A ring of 19 squares around 1/10 of a flux quantum

· A B C D · ·
· E F G H I J
K L ○ ○ M N ·
· O P Q R S ·

A flux f = 1/10 threads the hole ○, and the lettered unit squares are field-free, with Neumann walls. Bound the lowest eigenvalue λ₁ of the continuum magnetic Laplacian.

Bounds, including those on the difference between two levels, are rounded outwards (lower ones down, upper ones up). Gaps and that difference come from the printed bounds.

For an upper bound, let ψ have constant modulus, and let its phase change only across the strips from the hole to the outside: P and Q of length 1; BF, CG, KL and MN of length 2. They add like resistors, to Σ1/length = 4, so λ₁ ≤ (π/5)²/(19×4) ≤ 0.00520.

From below, split ψ into its means on the squares and a remainder, which costs at least π². That gives 1/λ₁ ≤ 1/a + 1/π², where a is the lowest level of the squares' graph Laplacian, with the phase π/5 on OP. Less 0.00252, that matrix has these Gaussian pivots:

square | neighbours | diagonal | pivot
A | B E | 1.99748 | 1.997
B | A C F | 2.99748 | 2.497
C | B D G | 2.99748 | 2.597
D | C H | 1.99748 | 1.612
E | A F L | 2.99748 | 2.377
F | B E G | 2.99748 | 1.875
G | C F H | 2.99748 | 1.695
H | D G I M | 3.99748 | 2.340
I | H J N | 2.99748 | 2.570
J | I | 0.99748 | 0.608
K | L | 0.99748 | 0.997
L | E K O | 2.99748 | 1.274
M | H N R | 2.99748 | 2.425
N | I M S | 2.99748 | 1.669
O | L P | 1.99748 | 1.189
P | O Q | 1.99748 | 1.156
Q | P R | 1.99748 | 1.133
R | M Q S | 2.99748 | 1.393
S | N R | 1.99748 | 0.00011

All 19 are positive, so a > 0.00252 and λ₁ ≥ 0.00251. On Crouzeix–Raviart triangles of diameter h:

h | edges | Liu's bound | linear Ritz | gap/Ritz | time
1 | 128 | 0.00273 | 0.00339 | 19% | 20 ms
1/2 | 484 | 0.00290 | 0.00318 | 8.8% | 30 ms
1/4 | 1880 | 0.00298 | 0.00310 | 3.9% | 60 ms
1/8 | 7408 | 0.003015 | 0.003058 | 1.4% | 0.2 s

Given Liu's bound on a higher level, Lehmann–Goerisch with quartic elements encloses two.

f | graph bound | given | λ₁ | λ₂ | strips' bound
1/16 | 0.000988 | λ₃ ≥ 0.378 | 0.001189 to 0.001190 | 0.2454 to 0.2455 | π²/4864 ≤ 0.00203
1/10 | 0.00251 | λ₃ ≥ 0.389 | 0.003036 to 0.003037 | 0.2353 to 0.2355 | π²/1900 ≤ 0.00520
1/8 | 0.00392 | λ₃ ≥ 0.398 | 0.004732 to 0.004733 | 0.2273 to 0.2274 | π²/1216 ≤ 0.00812
1/4 | 0.0152 | λ₃ ≥ 0.451 | 0.01846 to 0.01847 | 0.1810 to 0.1811 | π²/304 ≤ 0.0325
3/8 | 0.0320 | λ₃ ≥ 0.5 | 0.03877 to 0.03878 | 0.1380 to 0.1381 | 9π²/1216 ≤ 0.0731
7/16 | 0.0400 | λ₃ ≥ 0.516 | 0.04845 to 0.04847 | 0.1224 to 0.1225 | 49π²/4864 ≤ 0.0995
1/2 | 0.0436 | λ₃ ≥ 0.522 | 0.05285 to 0.05286 | 0.1160 to 0.1161 | π²/76 ≤ 0.130

At f = 1/2 they avoid crossing by 0.0631 to 0.0633, and the lower quartic state has these probabilities, in percent and uncertified:

  · 5.9 6.6 7.5 8.0   ·   ·
  · 4.5 6.0 7.2 7.5 8.0 8.6
2.2 2.0   ○   ○ 6.2 7.0   ·
  · 0.5 0.1 1.7 4.5 6.0   ·